The best shape of cluster for the t–Jz model on the simple cubic lattice at n = 1/2

Spin-½ electrons move on an infinite three-dimensional lattice, and the operators c are projected so that no site is doubly occupied. The bond vectors, in the lattice basis, are (1,0,0), (0,1,0), (0,0,1). Each site has six bonds.

  H = Σ_bonds [−t T_ij + Jz(Sᶻ_i Sᶻ_j − (1/4) n_i n_j)],

with T_ij = Σ_σ (c†_iσ c_jσ + h.c.), n_i = n_i↑ + n_i↓ and S_i the spin at i. Here t = 1 and Jz = 1. There are n = 1/2 electrons per site, with any magnetization, and e is the ground-state energy per site.

Which of these clusters of six sites gives the highest lower bound on e? Sites are named by position, so 100 is the site at (1,0,0).
  (a) 001 002 010 101 110 111
  (b) 000 001 002 011 110 111
  (c) 001 002 010 011 100 101
  (d) 010 011 012 021 101 111
  (e) 001 010 011 012 021 111
  (f) 000 001 002 011 101 111
  (g) 000 001 010 011 100 111
  (h) 000 001 010 101 110 111
  (i) 000 001 010 011 100 101

Bounds are rounded outwards (lower ones down, upper ones up), and a tiny safety margin can shift even round values. Gaps come from the printed numbers.

Averaging a ground state over the lattice's symmetries keeps its energy and gives equivalent terms equal means. So if a cluster operator h has the same total coefficient, for each type of term, as one cell of H − μ Σ n_i, then e − 0.5μ = ⟨h⟩, which is at least the lowest level λ of h over all sectors of particle number and Sᶻ. Each bound has its own best μ, and a cluster's means refer to a mixture of the lowest states of h with the right density. A cell has three bonds, so with the sites numbered as listed, equal weights are:
cluster | bonds | shape | weight of a bond | of a site
(a) | 12 14 35 46 56 | path | 3/5 | 1/6
(b) | 12 23 24 46 56 | tree | 3/5 | 1/6
(c) | 12 14 16 34 56 | tree | 3/5 | 1/6
(d) | 12 23 24 26 56 | tree | 3/5 | 1/6
(e) | 13 23 34 35 36 | star | 3/5 | 1/6
(f) | 12 23 24 25 46 56 | 4-ring, two dangling sites | 1/2 | 1/6
(g) | 12 13 15 24 34 46 | 4-ring, two dangling sites | 1/2 | 1/6
(h) | 12 13 24 35 46 56 | 6-ring | 1/2 | 1/6
(i) | 12 13 15 24 26 34 56 | two 4-rings | 3/7 | 1/6

Upper bounds come from trial states. Uncorrelated sites, filled at random, have energy −0.1875. A Fermi sea with one fixed spin direction on each site (a net spin of 0.25 per site) gives e ≤ −1.1680. Separate rods holding 2/3 of the bonds, in matrix-product states of bond dimension 50, give e ≤ −1.0737. A gap is the distance from a lower bound to −1.1680, relative to the energy −0.1875 + 1.1680 = 0.9805 gained over the uncorrelated sites.

Each bound is at its best μ. N lists the particle numbers in one optimal mixture, with uncertified probabilities.
cluster | equal weights | optimized weights | gap | N | seconds
(a) | −2.2952 | −2.2176 | 107% | 3 | 0.2
(b) | −2.2039 | −2.1195 | 97% | 2 (0.037), 3 (0.927), 4 (0.036) | 0.2
(c) | −2.2651 | −2.0990 | 95% | 3 | 0.3
(d) | −2.1313 | −1.9670 | 81% | 2 (0.223), 3 (0.553), 4 (0.224) | 0.3
(e) | −1.8269 | −1.8102 | 65% | 2 (0.50), 4 (0.50) | 0.1
(f) | −2.0120 | −1.9437 | 79% | 2 (0.01), 3 (0.98), 4 (0.01) | 0.2
(g) | −2.0679 | −2.0483 | 90% | 3 | 0.2
(h) | −2.1513 | −2.1513 | 100% | 3 | <0.1
(i) | −2.0095 | −1.9222 | 77% | 2 (0.17), 3 (0.66), 4 (0.17) | 0.2

Cluster (e) is best either way. More bonds do not settle it: (i) has 7, against 5 in (e). Reweighting helps (c) most, by 0.1661.

The weights of (a), at μ = −1.67, round to
  h = −0.53(T_12 + T_35)/2 − 1.47(T_14 + T_56)/2 − T_46 + 1.13(Sᶻ_1 Sᶻ_2 + Sᶻ_3 Sᶻ_5)/2 + 1.22(Sᶻ_1 Sᶻ_4 + Sᶻ_5 Sᶻ_6)/2 + 0.65 Sᶻ_4 Sᶻ_6 − 0.04(n_1 n_2 + n_3 n_5)/2 − 0.37(n_1 n_4 + n_5 n_6)/2 − 0.34 n_4 n_6 + 0.56(n_1 + n_5)/2 + 0.22(n_2 + n_3)/2 + 0.89(n_4 + n_6)/2.
With 0, 1, 2, … electrons the lowest levels are about 0.00, −1.00, −1.337, −1.383, −1.28, −0.88, 0.17. The proved minimum gives e ≥ −1.3826 − 1.67 × 0.5 = −2.2176.

The weights of (i), at μ = −0.84, round to
  h = −0.63 T_12 − 1.99(T_13 + T_15 + T_24 + T_26)/4 − 0.38(T_34 + T_56)/2 + 0.26 Sᶻ_1 Sᶻ_2 + 3.14(Sᶻ_1 Sᶻ_3 + Sᶻ_1 Sᶻ_5 + Sᶻ_2 Sᶻ_4 + Sᶻ_2 Sᶻ_6)/4 − 0.4(Sᶻ_3 Sᶻ_4 + Sᶻ_5 Sᶻ_6)/2 − 0.09 n_1 n_2 − 0.44(n_1 n_3 + n_1 n_5 + n_2 n_4 + n_2 n_6)/4 − 0.22(n_3 n_4 + n_5 n_6)/2 + 0.42(n_1 + n_2)/2 + 0.42(n_3 + n_4 + n_5 + n_6)/4.
The levels are about 0.00, −0.98, −1.502, −1.503, −1.502, −1.34, −0.73. The proved minimum gives e ≥ −1.5027 − 0.84 × 0.5 = −1.9227. A separate certificate, not shown, has less rounded coefficients, and its own minimum over all particle numbers gives −1.9222.

For (e), at μ = −0.23, h is the sum over rows of the coefficient times the average of the operators.
operators | equal share | mean at equal shares (uncertified) | optimized coefficient, rounded
n_i, total 0.23:
  n_1, n_2, n_4, n_5, n_6 | 5/6 | 0.49 | −0.19
  n_3 | 1/6 | 0.57 | 0.42
The terms that leave no choice add −3(T_13 + T_23 + T_34 + T_35 + T_36)/5 + 3(Sᶻ_1 Sᶻ_3 + Sᶻ_2 Sᶻ_3 + Sᶻ_3 Sᶻ_4 + Sᶻ_3 Sᶻ_5 + Sᶻ_3 Sᶻ_6)/5 − 0.75(n_1 n_3 + n_2 n_3 + n_3 n_4 + n_3 n_5 + n_3 n_6)/5.
The levels are about 0.00, −1.17, −1.696, −1.694, −1.694, −1.679, −1.27. The proved minimum gives e ≥ −1.6959 − 0.23 × 0.5 = −1.8109. A separate certificate with less rounded coefficients gives −1.8102. Equal weights let ⟨n_3⟩ exceed ⟨n_1⟩ by 0.08, and the optimum brings both to about 0.50.

The gap 0.6422 of (e) splits among the terms of H by the difference of their uncertified means:
term | coefficient per site | mean in the bound | in the best trial state | part of the gap
T_ij | −3 | 0.5272 | 0.3338 | 0.580
Sᶻ_i Sᶻ_j | 3 | −0.0250 | 0.0000 | 0.075
n_i n_j | −0.75 | 0.2047 | 0.2221 | −0.013

Two shapes can share H, each adding its own λ. Pairing (e) with (a), (b), (c), (d), (f), (g), (h) or (i) gains nothing at this precision.

Result: −1.8102 ≤ e ≤ −1.1680, a gap of 65%. The lower bound comes from the separate certificate for cluster (e).

With Jz tripled, the optimized bounds become (a) −2.7144, (b) −2.6259, (c) −2.5999, (d) −2.5517, (e) −2.5501, (f) −2.5512, (g) −2.5608, (h) −2.6597 and (i) −2.5518, so the lead is unchanged.